Testing seven moments of two boson modes

The a are boson annihilation operators. Does any state have these means?
  (a) ⟨a₁⟩ = 0.5, ⟨a₁²⟩ = −0.1, ⟨a₂²⟩ = −0.3, ⟨a₁a₂²⟩ = −0.3, ⟨a₁†a₁⟩ = 0.6, ⟨a₂†²a₁⟩ = 0.2, ⟨a₂†²a₂²⟩ = 0.3
  (b) ⟨a₁⟩ = 0.6, ⟨a₁²⟩ = 0.1, ⟨a₂²⟩ = −0.2, ⟨a₁a₂²⟩ = 0, ⟨a₁†a₁⟩ = 0.8, ⟨a₂†²a₁⟩ = 0.2, ⟨a₂†²a₂²⟩ = 0.2
  (c) ⟨a₁⟩ = 0.2, ⟨a₁²⟩ = −0.2, ⟨a₂²⟩ = 0.5, ⟨a₁a₂²⟩ = 0, ⟨a₁†a₁⟩ = 0.1, ⟨a₂†²a₁⟩ = 0.2, ⟨a₂†²a₂²⟩ = 0.4
  (d) ⟨a₁⟩ = 0.2, ⟨a₁²⟩ = 0.1, ⟨a₂²⟩ = −0.2, ⟨a₁a₂²⟩ = 0.1, ⟨a₁†a₁⟩ = 0.86, ⟨a₂†²a₁⟩ = 0.36, ⟨a₂†²a₂²⟩ = 0.16

(a) For A = x₁ + x₂·a₁† + x₃·a₁ + x₄·a₂² with real x, every state has ⟨A†A⟩ = xᵀMx ≥ 0. Here Mᵢⱼ is the real part of ⟨Oᵢ†Oⱼ⟩, for the operators O in A. The given means are real, so the adjoint of each operator has the same mean:
  M₁₁ = 1; M₁₂ = ⟨a₁⟩; M₁₃ = ⟨a₁⟩; M₁₄ = ⟨a₂²⟩
  M₂₂ = 1 + ⟨a₁†a₁⟩; M₂₃ = ⟨a₁²⟩; M₂₄ = ⟨a₁a₂²⟩
  M₃₃ = ⟨a₁†a₁⟩; M₃₄ = ⟨a₂†²a₁⟩
  M₄₄ = ⟨a₂†²a₂²⟩
With the given numbers, M = [[1, 0.5, 0.5, −0.3], [0.5, 1.6, −0.1, −0.3], [0.5, −0.1, 0.6, 0.2], [−0.3, −0.3, 0.2, 0.3]]. No principal 2 × 2 minor is negative. Completing squares,
  10xᵀMx = (1/3)(−3x₁ − 3x₂ + 2x₃ + 3x₄)² + (1/7)(7x₁ + 2x₂ + 7x₃)² + (1/609)(87x₂ − 7x₃)² − (70/29)x₃².

The squared forms are independent, so a negative coefficient makes xᵀMx negative for some x, and no state has these means. For example, A = 1 − a₁ + a₂² demands 1 − 2⟨a₁⟩ + ⟨a₁†a₁⟩ + 2⟨a₂²⟩ − 2⟨a₂†²a₁⟩ + ⟨a₂†²a₂²⟩ ≥ 0, but 1 − 2·0.5 + 0.6 + 2·(−0.3) − 2·0.2 + 0.3 = −0.1.

(b) With the given numbers, M = [[1, 0.6, 0.6, −0.2], [0.6, 1.8, 0.1, 0], [0.6, 0.1, 0.8, 0.2], [−0.2, 0, 0.2, 0.2]]. Completing squares,
  10xᵀMx = 2(−x₁ + x₃ + x₄)² + (1/2)(4x₁ + 3x₂ + 4x₃)² + (1/54)(27x₂ − 10x₃)² − (104/27)x₃².

No state has these means: A = 1 − a₁ + 2a₂² demands 1 − 2⟨a₁⟩ + ⟨a₁†a₁⟩ + 4⟨a₂²⟩ − 4⟨a₂†²a₁⟩ + 4⟨a₂†²a₂²⟩ ≥ 0, but 1 − 2·0.6 + 0.8 + 4·(−0.2) − 4·0.2 + 4·0.2 = −0.2.

(c) With the given numbers, M = [[1, 0.2, 0.2, 0.5], [0.2, 1.1, −0.2, 0], [0.2, −0.2, 0.1, 0.2], [0.5, 0, 0.2, 0.4]]. Completing squares,
  10xᵀMx = (1/4)(5x₁ + 2x₃ + 4x₄)² + (1/11)(2x₁ + 11x₂ − 2x₃)² + (1/6556)(149x₁ − 6x₃)² − (55/149)x₃².

No state has these means: A = 4a₁ + a₁† − 2a₂² demands 1 + 8⟨a₁²⟩ + 17⟨a₁†a₁⟩ − 4⟨a₁a₂²⟩ − 16⟨a₂†²a₁⟩ + 4⟨a₂†²a₂²⟩ ≥ 0, but 1 + 8·(−0.2) + 17·0.1 − 16·0.2 + 4·0.4 = −0.5.

(d) With the given numbers, M = [[1, 0.2, 0.2, −0.2], [0.2, 1.86, 0.1, 0.1], [0.2, 0.1, 0.86, 0.36], [−0.2, 0.1, 0.36, 0.16]]. Completing squares,
  50xᵀMx = 2(5x₁ + x₂ + x₃ − x₄)² + (1/6)(7x₂ + 20x₃ + 6x₄)² + (1/2982)(497x₂ − 122x₃)² − (15237/497)x₃².

No state has these means: A = 1 − a₁ + 2a₂² demands 1 − 2⟨a₁⟩ + ⟨a₁†a₁⟩ + 4⟨a₂²⟩ − 4⟨a₂†²a₁⟩ + 4⟨a₂†²a₂²⟩ ≥ 0, but 1 − 2·0.2 + 0.86 + 4·(−0.2) − 4·0.36 + 4·0.16 = −0.14.